Sum-rule bounds on the polarizability of trans-HNPH

HNPH is a chain H–N–P–H′ with dihedral angle τ (0° is cis), with z pointing from N to P and H in the yz plane on the +y side. It has N–H = 1.03 Å, N–P = 1.59 Å, P–H′ = 1.45 Å, ∠HNP = 109°, ∠H′PN = 99° and τ = 180°. Ĥ is the Coulomb Hamiltonian of 8 electrons (16 more are frozen) in 8 orbitals: 8a′² 9a′² 2a″² 10a′² of Hartree–Fock (RHF) in aug-cc-pVDZ, and the 4 virtual combinations spanning their coupled response to an electric field along z. Its rounded integrals define a finite-basis problem, not the continuum one. Energies are in Eh, with totals counted from E(RHF) = −396.313 Eh. The Fock levels are 8a′ −0.579 (45% on N), 9a′ −0.538 (50% on N), 2a″ −0.425 (60% on N), 10a′ −0.383 (50% on P), v₁ 0.046, v₂ 0.184, v₃ 0.271 and v₄ 0.399. Percentages are uncertified weights of orbitals on atoms and, below, of vectors in excitations i → a of the RHF determinant (only the largest are listed).

ψ is the lowest of 924 ¹A′ states (in Cs). An excited state n, at ω above it, has strength s = |⟨n|Z|ψ⟩|², where Z sums the electrons' coordinates. Bound α_zz = 2Σs/ω in atomic units, from the sums m_k = Σsωᵏ, which are expectation values in ψ, and a sharp floor under ω. Bounds are rounded outwards. Widths are taken from the printed bounds; other table entries, intermediate steps and diagnostics use unrounded values.

Z takes ψ into 923 excited ¹A′ states, as 33% 2a″ → v₁, 19% 10a′ → v₂ and 15% 10a′ → v₃. The lowest (76% 2a″ → v₁) has ω ≥ Δ = 0.270. Both ψ and Δ come from an untimed diagonalization, and are then verified. The sums are m₀ = 7.91213, m₁ = 3.36458, m₂ = 1.54449 and m₃ = 0.780178. Putting every ω at Δ gives Unsöld's α_zz ≤ 2m₀/Δ = 15.824/0.270 ≈ 58.7. The mean is a₁ = m₁/m₀ = 0.42524, so by convexity α_zz ≥ 15.824/0.42524 ≈ 37.2. With the variance b₁² = m₂/m₀ − a₁² ≈ 0.01437, the worst case is a 2×2 matrix with elements a₁, b₁ and a* that has one level at Δ. That needs a* = 0.270 + 0.01437/(0.42524 − 0.270) ≈ 0.3626, so α_zz ≤ 15.824/(0.42524 − 0.01437/0.3626) ≈ 41.1. From m₃ the true element is a₂ ≈ 0.6598, and 15.824/(0.42524 − 0.01437/0.6598) ≈ 39.22 is a lower bound again. In general the sums through m_2k fix k Lanczos steps, and α_zz = 2m₀/(a₁ − b₁²/(a₂ − b₂²/…)). As the derivatives of 1/ω alternate in sign, this is too low when cut off after a_k (Gauss), and too high when closed by the a* that puts a pole at Δ (Radau):
k | a_k | b_k | a* | α_zz ≥ | ≤ | width/middle
1 | 0.4252 | 0.1199 | 0.3626 | 37.2 | 41.1 | 10%
2 | 0.6598 | 0.4011 | 0.8114 | 39.22 | 40.16 | 2.4%
3 | 1.278 | 0.4914 | 0.7869 | 39.72 | 39.95 | 0.58%
4 | 1.794 | 0.8383 | 0.9681 | 39.804 | 39.872 | 0.17%
5 | 1.845 | 0.9547 | 1.310 | 39.828 | 39.854 | 0.065%
6 | 2.019 | 0.9485 | 1.540 | 39.8408 | 39.8498 | 0.023%

The 6 steps take 7 ms. At k = 2, Gauss puts the rounded strengths 6.722 at 0.375 and 1.190 at 0.710, and Radau 2.200 at 0.270, 5.623 at 0.474 and 0.089 at 1.152. The uncertified spectrum's main lines are 0.882 at 0.271 (76% 2a″ → v₁), 2.04 at 0.329 (76% 10a′ → v₂) and 1.91 at 0.406 (86% 10a′ → v₃). Radau's pole at Δ gives 41% of its bound, and the real level 16% of α_zz. The upper side has 33% of the unrounded slack. The oscillator strengths sum to 2m₁ = 6.73, against 8 active electrons.

For comparison, coupled Hartree–Fock with all electrons and all of aug-cc-pVDZ gives α_zz = 43.0 (uncertified). At a frequency ν < 0.270, 2/ω becomes 1/(ω − ν) + 1/(ω + ν). At k = 6, the ν² coefficient of α_zz lies in [301.4, 303.4], and α_zz(ν) in:
ν | k = 1 | k = 2 | k = 6
0.081 | [38.6, 43.7] | [41.0, 42.5] | [41.944, 41.971]
0.16 | [43.3, 55.0] | [47.3, 52.1] | [49.96, 50.20]
0.24 | [54.6, 128.8] | [64.5, 109.7] | [79.6, 88.9]

Changing N–P from 1.59 Å, with new orbitals:
N–P | Δ | m₀ | a₁ | b₁ | α_zz at k = 1 | at k = 6
1.40 Å | 0.313 | 7.344 | 0.4515 | 0.107 | [32.5, 34.8] | [34.0633, 34.0663]
1.90 Å | 0.224 | 7.216 | 0.3747 | 0.145 | [38.5, 45.6] | [43.686, 43.700]
2.10 Å | 0.189 | 5.604 | 0.3975 | 0.168 | [28.1, 36.2] | [34.798, 34.820]

So α_zz is higher at 1.90 Å than at any other value shown.